Weighted clusters for the spin-1/2 Heisenberg model on the J₁–J₂ kagome lattice, J = (1, 0.3)

Spins 1/2 sit on the infinite J₁–J₂ kagome lattice. Its 2D cell has three sites (A1 to A3), and A2(1,−1) is A2 shifted by (1,−1) cells. Each cell's twelve bonds form two symmetry classes:
class 1, J₁ = 1: A1–A2, A1–A2(1,−1), A1–A3, A1–A3(0,−1), A2–A3, A2–A3(−1,0) (first neighbours, making a connected net)
class 2, J₂ = 0.3: A1–A2(1,0), A1–A2(0,−1), A1–A3(−1,0), A1–A3(1,−1), A2–A3(0,−1), A2–A3(−1,1) (second neighbours, making separate nets)
H = Σ J Sᵢ·Sⱼ counts each bond once, with ħ = 1. Bound the ground-state energy per site, e.

Bounds are rounded outwards (lower ones down, upper ones up). Unless stated otherwise, gaps and percentages come from the printed numbers.

Let c₁, c₂ be the means of ⟨S·S⟩ over each class. Then e = 2c₁ + 0.6 c₂. Adding angular momenta shows 2c₁ + c₂ ≥ −3/4 on a triangle (A1, A3, A2(1,0)) and 3c₁ ≥ −3/4 on a triangle (A1, A2, A3). Multiplying by 0.6 and 4/15 and summing gives e ≥ −0.6500.

Any state bounds e from above. These repeat a unit along the given cell vectors, perhaps with commuting or disjoint gates on top, so that interval arithmetic can evaluate them on the infinite lattice.
optimized unit | repeated by | e ≤
three unentangled spins | (1,0) (0,1) | −0.325 + 10⁻⁶
three spins with 12 commuting gates exp(−iθSᶻSᶻ), one a bond, in local axes | (1,0) (0,1) | −0.4336
one 15-site cluster | (2,−3) (1,1) | −0.4276
two 12-site clusters joined by four 4-site gates | (2,0) (2,−4) | −0.4535

For Anderson's cluster bound, spread one cell's total couplings, 6 for c₁ and 1.8 for c₂, over the matching terms in a cluster, to make an operator W. Averaged over its symmetry copies, ⟨W⟩ = 3e in the ground state, so e ≥ λ/3 for its lowest eigenvalue λ. The weights can be tuned, and other terms added with weights that cancel over equivalent places, since neither changes that average. These are six of 49 clusters tried with tuned weights, each the best trade-off of bound and simplicity in its size range, except IV, picked as a weaker contrast:
I, a class-1 bond with three of its eleven neighbours: A1, A2, A3, A3(−1,0), A3(0,−1)
II, A1 with seven of its eight neighbours: A1, A2, A3(0,−1), A2(1,−1), A3, A2(0,−1), A3(−1,0), A2(1,0)
III, a class-1 triangle with eight of its twelve neighbours: A1, A2, A3, A1(0,1), A3(0,−1), A2(1,0), A2(1,−1), A3(−1,0), A1(−1,1), A2(0,1), A2(0,−1)
IV, a class-2 triangle with nine of its 15 neighbours: A1, A2(1,0), A3(1,−1), A3, A1(1,0), A2(1,−1), A2, A1(0,1), A3(1,0), A3(0,−1), A1(1,−1), A2(2,−1)
V, a class-1 bond with nine of its eleven neighbours and two further sites: A1, A2, A3, A3(−1,0), A3(0,−1), A1(−1,0), A2(0,−1), A1(−1,1), A2(1,−1), A1(0,1), A2(1,0), A1(1,0), A2(0,1)
VI, a square with eight of its 16 neighbours and four further sites: A1, A2, A1(−1,0), A2(0,−1), A3(−1,0), A3(0,−1), A3, A3(−1,−1), A1(0,−1), A2(−1,0), A1(−1,1), A2(1,−1), A1(1,−1), A2(−1,1), A1(−2,1), A2(1,−2)

The table has certified lower bounds on e, with the number of free weights in brackets. The gap is from a row's best bound to the best trial state's energy, relative to that energy's magnitude, 0.4535.
cluster | sites | bonds by class | equal weights | tuned weights | added pair terms | added four-site terms | gap | seconds
I | 5 | 5+2 | −0.8267 | −0.5737 (2) | none free | none free | 27% | <0.1
II | 8 | 9+6 | −0.7425 | −0.5347 (13) | −0.5327 (21) | −0.5211 (133) | 15% | 0.3
III | 11 | 14+10 | −0.6437 | −0.5224 (11) | −0.5171 (21) | not run | 14% | 0.4
IV | 12 | 18+12 | −0.5605 | −0.5265 (2) | none free | −0.5206 (5) | 15% | 0.5
V | 13 | 17+14 | −0.6339 | −0.5138 (15) | −0.5067 (33) | not run | 12% | 3
VI | 16 | 22+18 | −0.6246 | −0.5065 (10) | −0.5003 (23) | not run | 10% | 25
On VI, tuned weights close 69% of the gap from −0.6246 and added pair terms 3.6%. The 11 sites of III beat the 12 of IV by 0.0035.

Number the sites of VI from 1 to 16. Each row's terms share its weight evenly.
for | terms | equal weight | mean in a ground state of that W | tuned weight
c₁ | 1–2, 3–4 | 6/11 | 0.112 | 0.784
c₁ | 1–6, 2–5, 3–5, 4–6 | 12/11 | −0.368 | 1.949
c₁ | 1–7, 2–7, 3–8, 4–8 | 12/11 | −0.414 | 0.635
c₁ | 1–12, 2–11, 3–10, 4–9 | 12/11 | −0.178 | 0.815
c₁ | 5–10, 5–11, 6–9, 6–12 | 12/11 | −0.043 | 1.518
c₁ | 9–16, 10–15, 11–14, 12–13 | 12/11 | −0.631 | 0.299
c₂ | 1–4, 2–3 | 0.2 | 0.077 | 0.311
c₂ | 1–5, 2–6, 3–6, 4–5 | 0.4 | −0.190 | 0.912
c₂ | 5–14, 5–15, 6–13, 6–16 | 0.4 | −0.025 | 0.616
c₂ | 7–11, 7–12, 8–9, 8–10 | 0.4 | −0.006 | −0.089
c₂ | 9–12, 10–11 | 0.2 | −0.169 | 0.055
c₂ | 13–16, 14–15 | 0.2 | −0.228 | −0.005
Equal weights let c₁ be −0.631 on 9–16 but 0.112 on the equivalent 1–2. Tuning gives these two terms the weights 0.075 and 0.39, and both means become −0.214 in a mixture of the tuned W's lowest states. For total Sᶻ = 0, 1, 2, 3, 4, W's lowest levels are −1.5194, −1.5194, −1.5194, −1.5001, −1.4798, and no other sector goes below the least of them. With these rounded weights, interval Cholesky factorization proves W ≥ −1.5195, so e ≥ −0.5065.

That optimum still tells apart operators that the lattice makes equivalent. Added terms equalize the sets (a), (b) and (c) in turn, each the best of up to four tried, using nine of the 13 further free weights.
set | added terms | mean just before its turn | weight
(a) | S·S on 1–8, 2–8, 3–7, 4–7 | −0.111 | −0.089
(a) | S·S on 1–10, 2–9, 3–12, 4–11 | −0.085 | 0.086
(a) | S·S on 1–16, 2–15, 3–14, 4–13 | −0.065 | 0.141
(a) | S·S on 5–9, 5–12, 6–10, 6–11 | −0.071 | −0.039
(a) | S·S on 7–13, 7–14, 8–15, 8–16 | −0.156 | −0.099
(b) | S·S on 1–3, 2–4 | 0.172 | 0.028
(b) | S·S on 5–6 | 0.162 | −0.218
(b) | S·S on 9–13, 10–14, 11–15, 12–16 | 0.196 | 0.19
(c) | S·S on 1–9, 2–10, 3–11, 4–12 | 0.197 | 0.345
(c) | S·S on 1–11, 2–12, 3–9, 4–10 | 0.176 | −0.057
(c) | S·S on 1–13, 2–14, 3–15, 4–16 | 0.166 | −0.267
(c) | S·S on 5–7, 5–8, 6–7, 6–8 | 0.191 | −0.021
The twelve earlier weights are now 0.72, 2.11, 0.623, 0.808, 1.578, 0.161, 0.362, 0.764, 0.63, −0.108, 0.133, 0.019. With this rounding, W ≥ −1.5040, so e ≥ −0.5014, a gain of 0.0051. With unrounded weights, the three steps bring 40%, 27% and 33% of the gain. The table's −0.5003 comes from a separate certificate, with all 23 free weights tuned to seven decimals.

The best lower bound is the table's entry for VI with added pair terms, whose certificate isn't printed. So −0.5003 ≤ e ≤ −0.4535, which is 0.1285 to 0.1753 below the unentangled state's −0.325. Diagonalizing 18 sites with periods (2,−2) (1,2) gives an uncertified −0.4961.
uncertified mean | optimum of cluster VI | best trial state | difference × coefficient in e
c₁ | −0.2159 | −0.1982 | 0.0354
c₂ | −0.1140 | −0.0952 | 0.0113
The last column adds up to 0.0467, which differs from cluster VI's gap of 0.0468 owing to rounding.

Retuning cluster V, without added terms, at other values of J₂ gives these bounds, beside its uncertified means:
J₂ | e ≥ | c₁ | c₂
−0.3 | −0.5699 | −0.22 | 0.21
−0.1 | −0.4942 | −0.23 | 0.15
0.1 | −0.4733 | −0.23 | −0.07
0.5 | −0.5723 | −0.20 | −0.16
0.7 | −0.6423 | −0.19 | −0.18
1.1 | −0.7983 | −0.18 | −0.20
Used as a trial state at another J₂, the original ground state has energy e + (2c₂)(J₂ − 0.3), which can't be below that row's bound. Since e ≤ −0.4535, J₂ = 1.1 gives c₂ ≥ (−0.7983 + 0.4535)/1.6 ≥ −0.216 and J₂ = 0.1 gives c₂ ≤ (−0.4733 + 0.4535)/(−0.4) ≤ 0.050.